Rotational levels of ⁶⁹Ga¹¹B up to J = 80

For the ³Σ⁻ state of ⁶⁹Ga¹¹B, with electron spin ignored, let ρ = r/(2.037 Å) > 0 be the scaled bond length and z = 1 − 1/ρ. At rotational quantum number J, in cm⁻¹,

H_J = 0.428(−d²/dρ² + J(J + 1)/ρ²) + V, V = 172900z² − 176000z³ − 213000z⁴ − 309000z⁵ + 3200000z⁶.

The constant B = 0.428 belongs to the reduced mass 9.493 u. V was fitted to CCSD(T)/def2-TZVPP energies from 1.77 to 2.57 Å (rms error 4 cm⁻¹ about its unrounded minimum) and made to keep a single well outside that range; the rounded numbers define H_J.

Bound the lowest eigenvalue E(J) for J ≤ 80, and the rotational constant B₀ = 0.428⟨1/ρ²⟩ of the J = 0 state. All claims are about this model, not about experiment.

Bounds, including the coefficients of linear ones, the range of B₀'s percentage change and any figure marked "at least", are rounded outwards (lower ones down, upper ones up). Gaps and percentages come from the printed numbers.

By Sturm's theorem V ≥ 118430(z − 0.00035)² − 0.05 for all z < 1. The right side is Kratzer's potential, 118430/ρ² − 236777.1/ρ + 118347.1. Its 1/ρ² term joins the centrifugal one, leaving a Coulomb problem at any J. With g = 118430/0.428 = 276705.607 and n = ½ + √(g + (J + ½)²),

E(J) ≥ 118430·0.99965²·(1 − g/n²) − 0.05.

At J = 0, n = 526.528381 and E ≥ 224.7; at J = 80, n = 532.652100 and E ≥ 2925.1. The curve 117000z², also under V and with its own g = 273364.486, gives a lower bound β on the next level when n is raised by 1.

Trial functions ρ^p exp(−bρ) have rational moments. For J = 0 take p = 633.8 and b = 632, so that (1267.6 − k)⟨zᵏ⁺¹⟩ = (3.6 − 2k)⟨zᵏ⟩ + k⟨zᵏ⁻¹⟩ and ⟨z⟩ = 0.00284, ⟨z²⟩ = 0.000793103, ⟨z³⟩ = 4.24×10⁻⁶, ⟨z⁴⟩ = 1.87×10⁻⁶, ⟨z⁵⟩ = 6.89×10⁻⁹ and ⟨z⁶⟩ = 7.38×10⁻⁹. The kinetic energy is 0.428·632²/1266.6 = 134.970 and ⟨V⟩ = 137.127 − 0.746 − 0.399 − 0.002 + 0.024. The sum ε, rounded up below, is an upper bound, and with the variance σ² Temple's lower bound is ε − σ²/(β − ε).

J | Kratzer's bound | p | b | ε | σ² | β | Temple's bound
0 | 224.7 | 633.8 | 632 | 270.98 | 93.6 | 668.5 | 270.73
20 | 403.5 | 632.4 | 630 | 449.69 | 95.1 | 846.5 | 449.44
40 | 920.0 | 631.35 | 627 | 966.67 | 95.0 | 1360.3 | 966.42
60 | 1765.2 | 627.5 | 620 | 1815.69 | 97.9 | 2201.1 | 1815.43
80 | 2925.1 | 621.9 | 610 | 2986.40 | 102 | 3354.7 | 2986.11

At J = 80 the gap between the bounds, relative to the rotational energy 2715, is 2.3% with Kratzer's curve (200 ms) and 0.011% with Temple's (70 ms, given β). Mixing in the powers ρ^(p−2) to ρ^(p+2) gives [2986.32510, 2986.32529], or 7.0×10⁻⁶% (5 ms, given β, p and b), and with ρ^(p−4) to ρ^(p+4) the gap is 3.7×10⁻⁸% (8 ms). Those nine functions give 270.916380 ≤ E(0) ≤ 270.916381, 449.626906 ≤ E(20) ≤ 449.626907, 966.608688 ≤ E(40) ≤ 966.608689, 1815.624005 ≤ E(60) ≤ 1815.624006 and 2986.325259 ≤ E(80) ≤ 2986.325260.

H_J is linear in λ = J(J + 1), so E is a minimum of linear functions and concave in λ. It lies above the chord from λ = 0 to 6480, and below the line given by the J = 0 trial function, whose ⟨1/ρ²⟩ is 1264²/(1267.6·1266.6). For all 81 values of J at once,

270.916 + 0.419044λ ≤ E(J) ≤ 270.98 + 0.425909λ.

At J = 40 (λ = 1640) this reads 958.14816 ≤ E ≤ 969.47076. The chord loses 8.5 there, against 47 for Kratzer's curve.

B₀ is the slope at λ = 0, so it lies between the slopes of the chords on either side. The operator is just as well defined for the unphysical λ = ±¼. Thirteen functions give E ≥ 270.809893725 at λ = −¼, E ≤ 270.916380848 at 0 and E ≥ 271.022867835 at ¼, so 0.42594794 ≤ B₀ ≤ 0.42594850. Zero-point motion thus changes the rotational constant of ⁶⁹Ga¹¹B by −0.4795% to −0.4793%. Dunham's first-order estimate, with ω = 2√(0.428·172900) and a₁ = −176000/172900 − 2, is B + 3B²(1 + a₁)/ω = 0.4259617, too high by at least 1.3×10⁻⁵.

Concavity also makes the rigid rotor E(0) + B₀λ an upper bound. Its certified excess, beside the usual centrifugal estimate (0.428²/172900)λ², is:

J | excess | estimate
20 | [0.18760, 0.18785] | 0.186892
40 | [2.86231, 2.86324] | 2.8496
60 | [14.2618, 14.2639] | 14.1924
80 | [44.7337, 44.7375] | 44.488

At J = 80 the estimate is too low by at least 0.24.

Gaps and ratios use the printed bounds unless stated. Intermediate decimals and uncertified values are each rounded from full precision.